A Landau-level droplet of nine spin-polarized fermions at L = 47 with second-level Coulomb repulsion: bounds from smaller clusters

Nine spin-polarized fermions in the plane are restricted to one Landau level, with orbitals of angular momentum 0, 1, 2, … and total angular momentum L = 47, which leaves 54 states. A pair of relative angular momentum m (odd) has the energy V_m = [(2m − 1)!!/(2m)!!] (8m − 3)(8m − 11)/[16(2m − 1)(2m − 3)], which is 1/r in the n = 1 level, scaled. Bound the least interaction energy E.

Bounds are rounded outwards (lower ones down, upper ones up), the certificate's constant down, and the first term of each S(x) up. Gaps come from the printed numbers.

The energy is Σ V_m n_m, where n_m ≥ 0 is the mean number of pairs with that m, so conditions on the n_m bound it from below. The m of the 36 pairs sum to 9/2 times the part of L that isn't in the centre of mass, so Σ m n_m ≤ 9·47/2 = 211.5, a mean m ≤ 47/8. The optimum, on the convex hull of V_m, is n₅ = 20.25 and n₇ = 15.75, with V₅ = 1073/4096 and V₇ ≈ 0.2184, so E ≥ 20.25·(1073/4096) + 15.75·0.2184 → 8.74.

The guiding-centre structure factor at wave number √x is a mean square. Averaged over directions, that says S(x) = 4.5 exp(x/2) + Σ n_m L_m(x) ≥ 0, with Laguerre's L_m. With the first term rounded up, that optimum has S(0.6) ≈ 6.08 + 20.25·(−0.534) + 15.75·(−0.504) ≈ −12.7. Imposing it at 19 points up to x = 5 gives 10.34, at n₁ ≈ 9.97, n₅ ≈ 11.54, n₉ ≈ 7.76 and n₁₁ ≈ 6.73 (rounded afterwards). The rounded certificate is V_m ≥ 0.4189 − 0.0184 m + 0.141 L_m(0.5) + 0.000685 L_m(5) for m = 1, 3, …, 47, so E ≥ 36·0.4189 − 0.0184·211.5 − 0.141·5.78 − 0.000685·54.83 ≥ 10.33. The unrounded certificate, which isn't printed, proves the stronger 10.34.

Clusters give another bound. Let e_k(M) be the least energy of k particles with angular momentum M. Any k of the nine have the same energy per pair as the whole, and a mean internal M ≤ 47(k − 1)/8, so the lower convex hull of e_k over all M ≤ 47 bounds that energy. Only M near the mean are listed, but the hull also takes in the others, bounded by diagonalization or by the hull for k − 1.
k = 3, mean M ≤ 47/4: for M = 7 to 16, e₃ ≥ 1.0704, 0.9849, 0.8801, 0.8801, 0.8495, 0.7437, 0.7437, 0.7316, 0.6518, 0.6518. The hull rests on M = 9 and 12, so E ≥ (36/3)·[(1/12)·0.8801 + (11/12)·0.7437] ≥ 9.06.
k = 4, mean M ≤ 141/8: for M = 13 to 22, e₄ ≥ 1.8956, 1.8069, 1.8069, 1.7238, 1.6782, 1.5858, 1.5858, 1.5417, 1.5102, 1.4134. The hull rests on M = 14 and 18, so E ≥ (36/6)·[(3/32)·1.8069 + (29/32)·1.5858] ≥ 9.63.
k = 5, mean M ≤ 47/2: for M = 19 to 28, e₅ ≥ 3.0861, 2.9936, 2.9936, 2.9096, 2.8179, 2.7761, 2.697, 2.6742, 2.6184, 2.5606. The hull rests on M = 20 and 25, so E ≥ (36/10)·[(3/10)·2.9936 + (7/10)·2.697] ≥ 10.02.
k = 6, mean M ≤ 235/8: for M = 25 to 34, e₆ ≥ 4.5983, 4.5244, 4.4158, 4.4158, 4.3222, 4.2491, 4.1585, 4.1219, 4.0406, 4.0306. The hull rests on M = 27 and 31, so E ≥ (36/15)·[(13/32)·4.4158 + (19/32)·4.1585] ≥ 10.23.
k = 7, mean M ≤ 141/4: for M = 31 to 40, e₇ ≥ 6.4475, 6.3472, 6.254, 6.1837, 6.0599, 6.0546, 5.9848, 5.8894, 5.8003, 5.7237. The hull rests on M = 35 and 40, so E ≥ (36/21)·[(19/20)·6.0599 + (1/20)·5.7237] ≥ 10.35.
k = 8, mean M ≤ 329/8: for M = 37 to 46, e₈ ≥ 8.6193, 8.5309, 8.4072, 8.2967, 8.2106, 8.1146, 8.0461, 7.9139, 7.9139, 7.8169. The hull rests on M = 36 and 44, so E ≥ (36/28)·[(23/64)·8.6193 + (41/64)·7.9139] ≥ 10.50.

From above, the best single configuration, in the orbitals 1, 2, 3, 4, 5, 6, 7, 9, 10, has n₁, n₃, …, n₁₅ ≈ 8.98, 6.43, 5.61, 4.95, 3.85, 2.67, 1.72, 0.97 and, from all its unrounded n_m, E ≤ 10.77. Diagonalization gives 8.82, 6.19, 6.03, 4.78, 3.60, 2.63, 1.76, 1.06 and E ≤ 10.69.
bound | largest matrix | E ≥ | gap/10.69 | time
pairs | 1 | 8.74 | 18% | –
pairs and S(x) | 1 | 10.34 | 3.3% | 20 ms
k = 3 | 21 | 9.06 | 15% | 10 ms
k = 4 | 84 | 9.63 | 9.9% | 20 ms
k = 5 | 603 | 10.02 | 6.3% | 0.3 s
k = 6 | 1540 | 10.23 | 4.3% | 3 s
k = 7 | 1009 | 10.35 | 3.2% | 0.6 s
k = 8 | 352 | 10.50 | 1.8% | 0.1 s

For L = 44 to 49, the best of these methods, rerun at each L (reaching k = 8, 8, 8, 8, 5 and 5, with clusters capped at 1,600 states), put E in [10.79, 10.93], [10.69, 10.78], [10.60, 10.78], [10.50, 10.69], [10.26, 10.57], [10.17, 10.45]. So it falls strictly on reaching L = 45, where the lowest state can't be a centre-of-mass excitation.